A triangle in the magnetic field B = 1.5

The vertices are (0, 0), (6, 2) and (2, 5). Bound the lowest eigenvalue λ₁ of the continuum (−i∇ − A)², with curl A = B and hard walls.

Bounds, including that on |A|, are rounded outwards (lower ones down, upper ones up). Percentages come from the printed bounds.

The flux is 1.5×13/2π = 3.10 quanta. Take A = B(0.1x − 0.6y + 1.3, 0.4x − 0.1y − 0.8).

corner | A/B | squared
(0, 0) | (1.3, −0.8) | 2.33
(6, 2) | (0.7, 1.4) | 2.45
(2, 5) | (−1.5, −0.5) | 2.5

So |A| ≤ 1.59B, and by the triangle inequality no √λₙ moves faster than 1.59 per unit of B. If the bound so carried for level n exceeds Ritz value n − 1, Lehmann–Goerisch restores tight lower bounds below n. Each step thus spends at least one level. At B = 0, where Lehmann–Goerisch starts the chain from Liu's bound on a higher level, 1.7933 ≤ λ₁ ≤ 1.7934. Each row carries one bound to the next field, checks it against the Ritz value below it, and encloses λ₁ there.

at the old B | new B | carried bound | Ritz | λ₁
λ₂₇ ≥ 32.57 | 0.01 | (√32.57 − 0.0159)² ≥ 32.38 | λ₂₆ ≤ 31.69 | 1.793 to 1.794
λ₂₆ ≥ 31.32 | 0.02 | (√31.32 − 0.0159)² ≥ 31.14 | λ₂₅ ≤ 30.83 | 1.793 to 1.794
λ₂₅ ≥ 29.56 | 0.03 | (√29.56 − 0.0159)² ≥ 29.38 | λ₂₄ ≤ 28.84 | 1.793 to 1.794
λ₂₄ ≥ 28.21 | 0.04 | (√28.21 − 0.0159)² ≥ 28.04 | λ₂₃ ≤ 27.51 | 1.793 to 1.794
λ₂₁ ≥ 26.30 | 0.09 | (√26.30 − 0.0795)² ≥ 25.49 | λ₂₀ ≤ 25.21 | 1.794 to 1.795
λ₂₀ ≥ 24.98 | 0.1 | (√24.98 − 0.0159)² ≥ 24.82 | λ₁₉ ≤ 24.45 | 1.795 to 1.796
λ₁₉ ≥ 24.28 | 0.18 | (√24.28 − 0.1272)² ≥ 23.04 | λ₁₈ ≤ 22.64 | 1.799 to 1.800
λ₁₈ ≥ 22.47 | 0.26 | (√22.47 − 0.1272)² ≥ 21.28 | λ₁₇ ≤ 21.04 | 1.805 to 1.806
λ₁₇ ≥ 20.84 | 0.3 | (√20.84 − 0.0636)² ≥ 20.26 | λ₁₆ ≤ 20.08 | 1.809 to 1.810
λ₁₆ ≥ 19.93 | 0.32 | (√19.93 − 0.0318)² ≥ 19.64 | λ₁₅ ≤ 19.47 | 1.811 to 1.812
λ₁₅ ≥ 19.36 | 0.35 | (√19.36 − 0.0477)² ≥ 18.94 | λ₁₄ ≤ 18.72 | 1.814 to 1.815
λ₁₄ ≥ 18.61 | 0.45 | (√18.61 − 0.159)² ≥ 17.26 | λ₁₃ ≤ 17.11 | 1.828 to 1.829
λ₁₃ ≥ 17.02 | 0.54 | (√17.02 − 0.1431)² ≥ 15.85 | λ₁₂ ≤ 15.74 | 1.844 to 1.845
λ₁₂ ≥ 15.66 | 0.6 | (√15.66 − 0.0954)² ≥ 14.91 | λ₁₁ ≤ 14.76 | 1.856 to 1.857
λ₁₁ ≥ 14.73 | 0.67 | (√14.73 − 0.1113)² ≥ 13.88 | λ₁₀ ≤ 13.73 | 1.871 to 1.872
λ₁₀ ≥ 13.70 | 0.79 | (√13.70 − 0.1908)² ≥ 12.32 | λ₉ ≤ 12.20 | 1.901 to 1.902
λ₉ ≥ 12.17 | 0.89 | (√12.17 − 0.159)² ≥ 11.08 | λ₈ ≤ 11.05 | 1.930 to 1.931
λ₈ ≥ 11.01 | 0.93 | (√11.01 − 0.0636)² ≥ 10.59 | λ₇ ≤ 10.45 | 1.943 to 1.944
λ₇ ≥ 10.43 | 1.09 | (√10.43 − 0.2544)² ≥ 8.851 | λ₆ ≤ 8.735 | 1.998 to 1.999
λ₆ ≥ 8.730 | 1.25 | (√8.730 − 0.2544)² ≥ 7.291 | λ₅ ≤ 7.228 | 2.061 to 2.062
λ₅ ≥ 7.226 | 1.32 | (√7.226 − 0.1113)² ≥ 6.640 | λ₄ ≤ 6.602 | 2.091 to 2.092
λ₄ ≥ 6.596 | 1.5 | (√6.596 − 0.2862)² ≥ 5.207 | λ₃ ≤ 4.874 | 2.17557 to 2.17558

After 22 steps with 651 quintic functions (6.2 s), 2.17557 ≤ λ₁ ≤ 2.17558, a width of 0.0026% of the magnetic shift, which is about 2.17558 − 1.7933 = 0.38228. Also 3.468 ≤ λ₂ ≤ 3.469 and 4.873 ≤ λ₃ ≤ 4.874. The Landau bound λ₁ ≥ B reaches 69% of λ₁, and the diamagnetic bound, which is the field-free 1.7933, reaches 82%. Uncertified, the field-free state has the position covariance C ≈ [0.434, 0.044; 0.044, 0.355], so its shift B² det C/tr C ≈ 0.434 in the best linear gauge is 1.14 times the true one.